Adsorption–desorption dynamics of a lattice gas with excluded distances

Each site of an infinite chain is empty (0) or holds a particle (1). There may be no pair of particles at distance 3. A configuration's weight has a factor 2 for each particle, 2 for each pair of particles at distance 1 and 2 for each pair of particles at distance 2. A particle leaves at rate 1, and an empty site fills at the rate new weight/old weight. Bound the generator's gap Δ in equilibrium.

All bounds are rounded outwards (lower ones down, upper ones up). The factor after “at least” comes from the printed bounds, and is rounded down.

Minus the generator is H = Σhᵢ, where hᵢ flips site i (the dot), and is a projector times the sum g of its two rates:
context | 0 → 1 | 1 → 0 | g
000·000 | 2 | 1 | 3
000·010 000·100 001·000 010·000 | 4 | 1 | 5
000·110 001·100 010·010 011·000 | 8 | 1 | 9
Elsewhere its value is forced.
The moves connect all fillings of 4 or more sites, so only constants are invariant.

Path coupling gives Δ ≥ κ if a one-site difference between two copies always heals faster, by κ, than it spreads. It spreads to a neighbour at the difference of that neighbour's two flip rates. The worst contexts, one for each net rate:
context | healing rate | spreading rates at offsets −3,−2,−1,1,2,3 | net
000000·000011 | 3 | 2, 2, 2, 2, 0, 0 | −5
000000·000001 | 3 | 2, 2, 2, 2, 2, 0 | −7
000000·000000 | 3 | 2, 2, 2, 2, 2, 2 | −9
000000·000100 | 3 | 2, 2, 2, 0, 4, 4 | −11
001000·000100 | 3 | 4, 4, 0, 0, 4, 4 | −13
So it fails.

On 2 free sites (in parentheses) between fixed ones, the nonzero blocks of H are
000(00,01,10,11)000: [[4,−2,−2,0], [−1,5,0,−4], [−1,0,5,−4], [0,−1,−1,2]], characteristic polynomial x(x − 5)(x² − 11x + 26), eigenvalues 0, (11 − √17)/2, 5, (11 + √17)/2
000(00,10)001 (and 1 more with this spectrum): [[2,−2], [−1,1]], eigenvalues 0, 3
000(00,01)010 (and 7 more with this spectrum): [[4,−4], [−1,1]], eigenvalues 0, 5
000(00,01,10,11)100 (and 1 more with this spectrum): [[8,−4,−4,0], [−1,9,0,−8], [−1,0,9,−8], [0,−1,−1,2]], characteristic polynomial x(x − 9)(x² − 19x + 82), eigenvalues 0, (19 − √33)/2, 9, (19 + √33)/2
000(00,01)110 (and 7 more with this spectrum): [[8,−8], [−1,1]], eigenvalues 0, 9

On 3 free sites, the slowest blocks of H are
000(000,001,010,011,100,101,110,111)000: [[6,−2,−2,0,−2,0,0,0], [−1,9,0,−4,0,−4,0,0], [−1,0,9,−4,0,0,−4,0], [0,−1,−1,10,0,0,0,−8], [−1,0,0,0,9,−4,−4,0], [0,−1,0,0,−1,10,0,−8], [0,0,−1,0,−1,0,10,−8], [0,0,0,−1,0,−1,−1,3]], characteristic polynomial x(x − 15)(x² − 13x + 38)(x² − 19x + 86)², eigenvalues 0, (13 − √17)/2, (19 − √17)/2 (×2), (13 + √17)/2, (19 + √17)/2 (×2), …
000(000,010,100,110)001 (and 1 more with this spectrum): [[4,−2,−2,0], [−1,5,0,−4], [−1,0,5,−4], [0,−1,−1,2]], characteristic polynomial x(x − 5)(x² − 11x + 26), eigenvalues 0, (11 − √17)/2, 5, (11 + √17)/2
000(000,001,100,101)010 (and 1 more with this spectrum): [[6,−4,−2,0], [−1,5,0,−4], [−1,0,9,−8], [0,−1,−1,2]], characteristic polynomial x(x − 7)(x² − 15x + 46), eigenvalues 0, (15 − √41)/2, 7, (15 + √41)/2
000(000,100)011 (and 2 more with this spectrum): [[2,−2], [−1,1]], eigenvalues 0, 3

The transfer matrix on 000, 001, 010, 011, 100, 101, 110, 111 is [[1,2,0,0,0,0,0,0], [0,0,1,4,0,0,0,0], [0,0,0,0,1,4,0,0], [0,0,0,0,0,0,1,8], [1,0,0,0,0,0,0,0], [0,0,1,0,0,0,0,0], [0,0,0,0,1,0,0,0], [0,0,0,0,0,0,1,0]]. From x⁸ − x⁷ − 4x⁶ + 4x⁵ − 2x⁴ − 8x³ − 64x² + 32x + 256 = 0 its top eigenvalue is 2.427, with left vector (1, 0.8241, 1.058, 1.358, 1.427, 1.744, 2.405, 4.477) and right (1, 0.7134, 0.5292, 0.3006, 0.4120, 0.2180, 0.1698, 0.06996). Unrounded, these give P(0000) = 0.0970, P(0001) = 0.138, P(0010) = 0.0423, P(0011) = 0.0962, P(0100) = 0.0423, P(0101) = 0.0896, P(0110) = 0.0224, P(0111) = 0.0738, P(1000) = 0.138, P(1010) = 0.0896, P(1100) = 0.0962, P(1110) = 0.0738, which add up to 1 before rounding.

Upper bounds. A test function Σₓe^(ikx)uₓ gives Δ ≤ f/S, its Dirichlet form over its variance, per site. Below, [w] is 1 where the string w occurs and 0 elsewhere. For u = [0] at k = π/3, f sums probability × rate × |change|² over one direction of each move that contributes: (1→0) 0.398 × 1 × 1. S is the Fourier sum of the covariances at all distances, and both come from unrounded values. The best few distinct bounds from each length of string, with k the best multiple of π/2 or π/3 for each u:
u | mean | covariance at distance 0, 1, … | k | S | f | Δ ≤
[0] | 0.602 | 0.240, 0.0115, 0.00497 | π/3 | 1.125 | 0.3980 | 0.354
[00] | 0.374 | 0.234, 0.0956, −0.0428 | π/3 | 1.19 | 0.588 | 0.495
[01] | 0.228 | 0.176, −0.0520, 0.0376 | π | 1.136 | 0.5903 | 0.520
[010] | 0.132 | 0.114, −0.0174, 0.0722 | π | 0.836 | 0.472 | 0.565
[101] | 0.0896 | 0.0815, −0.00802, 0.0528 | π | 0.53594 | 0.37458 | 0.699
[0101] | 0.0896 | 0.0815, −0.00802, 0.0528, −0.00802 | π | 0.53594 | 0.37458 | 0.699
Optimizing u on 4, 5, 6, 7, 9 sites (4, 6, 9, 18, 50 parameters, 0.05 s) gives Δ ≤ 0.340, 0.351, 0.335, 0.232, 0.231 at k = 5π/16, π, 5π/16, 5π/16, 5π/16.

Lower bounds. Let εₘ be the least nonzero level of m consecutive terms with the worst fixed boundary. Terms more than 3 apart commute, so their products are ≥ 0, and ‖h‖ ≤ 9. Squaring the block and adding its translates, as Knabe did, then gives Δ ≥ (mεₘ − 3² × 9)/(m − 3), which no length below makes positive. More flexibly, a semidefinite program makes Σᵢⱼhᵢhⱼ/(m − |i − j|) − γΣhᵢ/m + Y⊗1 − 1⊗Y ≥ 0 on the block, where Y acts on the excited states of m − 1 terms, within each class of strings that they connect. Over all translates Y cancels and only distant products are missing, so H² ≥ γH and Δ ≥ γ.
m | largest matrix | εₘ ≥ | that boundary | unknowns in Y | γ | seconds
4 | 12 | 1 | 000…000 | 109 | fails (≈ −6.2) | 0.06
5 | 18 | 0.8465 | 001…100 | 341 | fails (≈ −5.9) | 0.1
6 | 27 | 0.7132 | 000…000 | 974 | fails (≈ −5.6) | 0.4
7 | 45 | 0.6559 | 000…000 | 2660 | fails (≈ −0.65) | 4
8 | 75 | 0.6140 | 000…000 | – | not run | 0.05
9 | 125 | 0.5913 | 000…000 | – | not run | 0.08

So Δ ≤ 0.231, and none of these lower bounds is positive. The level ε₉ exceeds Δ by a factor of at least 2.5.